Heat-bath dynamics of sequences of 4 letters with forbidden neighbours

Each site of an infinite chain holds one of a, b, c, d. There may be no string bd, ca, cc, cd, db or dd. All allowed configurations have equal weight. At rate 1 each site is redrawn given all the others. Bound the generator's gap Δ in equilibrium.

All bounds are rounded outwards (lower ones down, upper ones up). The percentage width comes from the printed bounds, as does the percentage after “at least”, which is rounded down.

Minus the generator is H = Σhᵢ, with projectors hᵢ = 1 − (conditional average over site i). In each context, with a dot for that site, the odds of a:b:c:d are
1:1:0:1 in a·a a·c
1:1:1:0 in a·b b·b
1:1:0:0 in b·a b·c
1:0:1:0 in d·b
Elsewhere its value is forced.
The moves connect all fillings of 3 or more sites, so only constants are invariant.

On 2 free sites (in parentheses) between fixed ones, the slowest blocks of H are
a(aa,ab,ad,ba,bb,cb,da)a (and 1 more with this spectrum): [[8,−2,−2,−2,0,0,−2], [−2,8,−2,0,−2,−2,0], [−2,−2,4,0,0,0,0], [−2,0,0,7,−3,0,−2], [0,−2,0,−3,7,−2,0], [0,−2,0,0,−2,4,0], [−2,0,0,−2,0,0,4]]/6, characteristic polynomial x(x − 1)(x − 2)(3x² − 6x + 2)(9x² − 18x + 7), eigenvalues 0, (3 − √3)/3, (3 − √2)/3, 1, (3 + √2)/3, …
a(aa,ab,ac,ba,bb,bc,cb,da,dc)b: [[8,−2,−2,−2,0,0,0,−2,0], [−2,8,−2,0,−2,0,−2,0,0], [−2,−2,8,0,0,−2,0,0,−2], [−2,0,0,8,−2,−2,0,−2,0], [0,−2,0,−2,8,−2,−2,0,0], [0,0,−2,−2,−2,8,0,0,−2], [0,−2,0,0,−2,0,4,0,0], [−2,0,0,−2,0,0,0,7,−3], [0,0,−2,0,0,−2,0,−3,7]]/6, characteristic polynomial x(x − 1)³(x − 2)³(3x² − 6x + 2), eigenvalues 0, (3 − √3)/3, 1 (×3), (3 + √3)/3, 2 (×3)
d(aa,ab,ad,cb)a (and 2 more with this spectrum): [[4,−2,−2,0], [−2,7,−2,−3], [−2,−2,4,0], [0,−3,0,3]]/6, characteristic polynomial x(x − 1)(3x² − 6x + 2), eigenvalues 0, (3 − √3)/3, 1, (3 + √3)/3

A short certificate, checked exactly, is M = 0.4{h₁,h₂} + 0.6{h₂,h₃} + {h₁,h₃} + ΣᵢΣ_P aᵢ(P) Pᵢ ≥ 0, where h = ΣP, with one projector P for each context:
context | a₁, a₂, a₃ | 1 − Σa
a·a | 0.19, 0.4, 0.24 | 0.17
a·b | 0.2, 0.45, 0.18 | 0.17
a·c | 0.15, 0.42, 0.26 | 0.17
b·a | 0.05, 0.55, 0.23 | 0.17
b·b | 0.15, 0.39, 0.29 | 0.17
b·c | 0.3, 0.3, 0.23 | 0.17
d·b | 0.25, 0.95, −0.37 | 0.17
The anticommutators have total weight 1 at each distance up to 2, as in H², and farther terms commute and have products ≥ 0. So the translates of M add up to at most H² − 0.17H, and Δ ≥ 0.17.

The transfer matrix on a, b, c, d is [[1,1,1,1], [1,1,1,0], [0,1,0,0], [1,0,1,0]]. From (x + 1)x(x² − 3x + 1) = 0 its top eigenvalue is (3 + √5)/2, with left vector (1, 1.236, 1, 0.3820) and right (1, 0.8090, 0.3090, 0.5000). Unrounded, these give P(aa) = 0.153, P(ab) = 0.124, P(ac) = 0.047, P(ad) = 0.076, P(ba) = 0.189, P(bb) = 0.153, P(bc) = 0.058, P(cb) = 0.124, P(da) = 0.058, P(dc) = 0.018.

Upper bounds. A test function Σₓe^(ikx)uₓ gives Δ ≤ f/S, its Dirichlet form over its variance, per site. Below, [w] is 1 where the string w occurs and 0 elsewhere. For u = [b] − [c] at k = π, f sums probability × rate × |change|² over one direction of each move that contributes: (d→b) 0.07639 × 1/3 × 1; a(b→a) 0.1236 × 1/3 × 1; a(c→a) 0.04721 × 1/3 × 1; a(c→b) 0.04721 × 1/3 × 4; b(b→a)a 0.07214 × 1/2 × 1; b(b→a)b 0.05836 × 1/3 × 1; b(b→a)c 0.02229 × 1/2 × 1; b(c→a) 0.05836 × 1/3 × 1; b(c→b) 0.05836 × 1/3 × 4; d(c→a) 0.01803 × 1/2 × 1. S is the Fourier sum of the covariances at all distances, and both come from unrounded values. The best few distinct bounds from each length of string, with k the best multiple of π/2 or π/3 for each u:
u | mean | covariance at distance 0, 1, … | k | S | f | Δ ≤
[d] | 0.0764 | 0.0706, −0.00584, 0.00531 | π | 0.0981 | 0.0509 | 0.519
[a] − [d] | 0.324 | 0.372, −0.0867, 0.0300 | π | 0.6435 | 0.2794 | 0.435
[b] − [c] | 0.276 | 0.447, −0.106, 0.0249 | π | 0.7454 | 0.3183 | 0.428
[c] − [d] | 0.0472 | 0.198, −0.0203, 0.0201 | π | 0.2981 | 0.1303 | 0.438
[ad] | 0.0764 | 0.0706, −0.00584, 0.00531 | π | 0.0981 | 0.0509 | 0.519
[cb] | 0.124 | 0.108, −0.0153, 0.00276 | π | 0.149 | 0.0794 | 0.533
Optimizing u on 2, 3, 4, 5 sites (6, 16, 42, 110 parameters, 0.07 s) gives Δ ≤ 0.285, 0.27136, 0.27073, 0.270671 at k = π.

Lower bounds. Let εₘ be the least nonzero level of m consecutive terms with the worst fixed boundary. Terms more than 1 apart commute, so their products are ≥ 0, and ‖h‖ ≤ 1. Squaring the block and adding its translates, as Knabe did, then gives Δ ≥ (mεₘ − 1)/(m − 1). Gosset and Mozgunov's weights j(m + 1 − j) on the terms give (28/27)(ε₆ − 3/28) at m = 6. More flexibly, a semidefinite program makes Σᵢⱼhᵢhⱼ/(m − |i − j|) − γΣhᵢ/m + Y⊗1 − 1⊗Y ≥ 0 on the block, where Y acts on the excited states of m − 1 terms, within each class of strings that they connect. Over all translates Y cancels and only distant products are missing, so H² ≥ γH and Δ ≥ γ.
m | largest matrix | εₘ ≥ | that boundary | Knabe | Gosset–Mozgunov | unknowns in Y | γ | seconds
2 | 9 | 0.4226 | a…a | none | none | 15 | 0.0458 | 0.06
3 | 23 | 0.3482 | d…a | 0.0223 | 0.0669 | 156 | 0.255 | 0.1
4 | 61 | 0.3275 | a…a | 0.103 | 0.151 | 1208 | 0.26989 | 1
5 | 159 | 0.3116 | a…a | 0.1395 | 0.184 | 8661 | 0.270590 | 113
6 | 417 | 0.3020 | a…a | 0.1624 | 0.202 | – | not run | 0.3

What mattered at m = 4. Each version of that inequality is limited by a worst block state (uncertified), whose products at distance 0, 1, … add up to about the best γ, in units of its energy. With Y = 0 it has 20, 40, 30, 10% of its energy on successive terms (averaged over degenerate states), whereas Y forces equal shares.
version | % of its energy in the leading contexts | products by distance | γ
Y = 0 | a·a: 33, a·b: 28, b·b: 16, b·a: 10, the rest: 13 | 1.000, −0.915, 0.033, 0.001 | 0.119
no products beyond distance 1 | a·a: 41, a·b: 23, b·b: 17, b·a: 9, the rest: 10 | 1.000, −0.852 | 0.148
full | a·a: 35, a·b: 24, b·b: 20, b·a: 9, the rest: 12 | 1.000, −0.777, 0.045, 0.002 | 0.26989

So 0.270590 ≤ Δ ≤ 0.270671, a width of 0.030% of the upper bound. The level ε₆ exceeds Δ by at least 11%.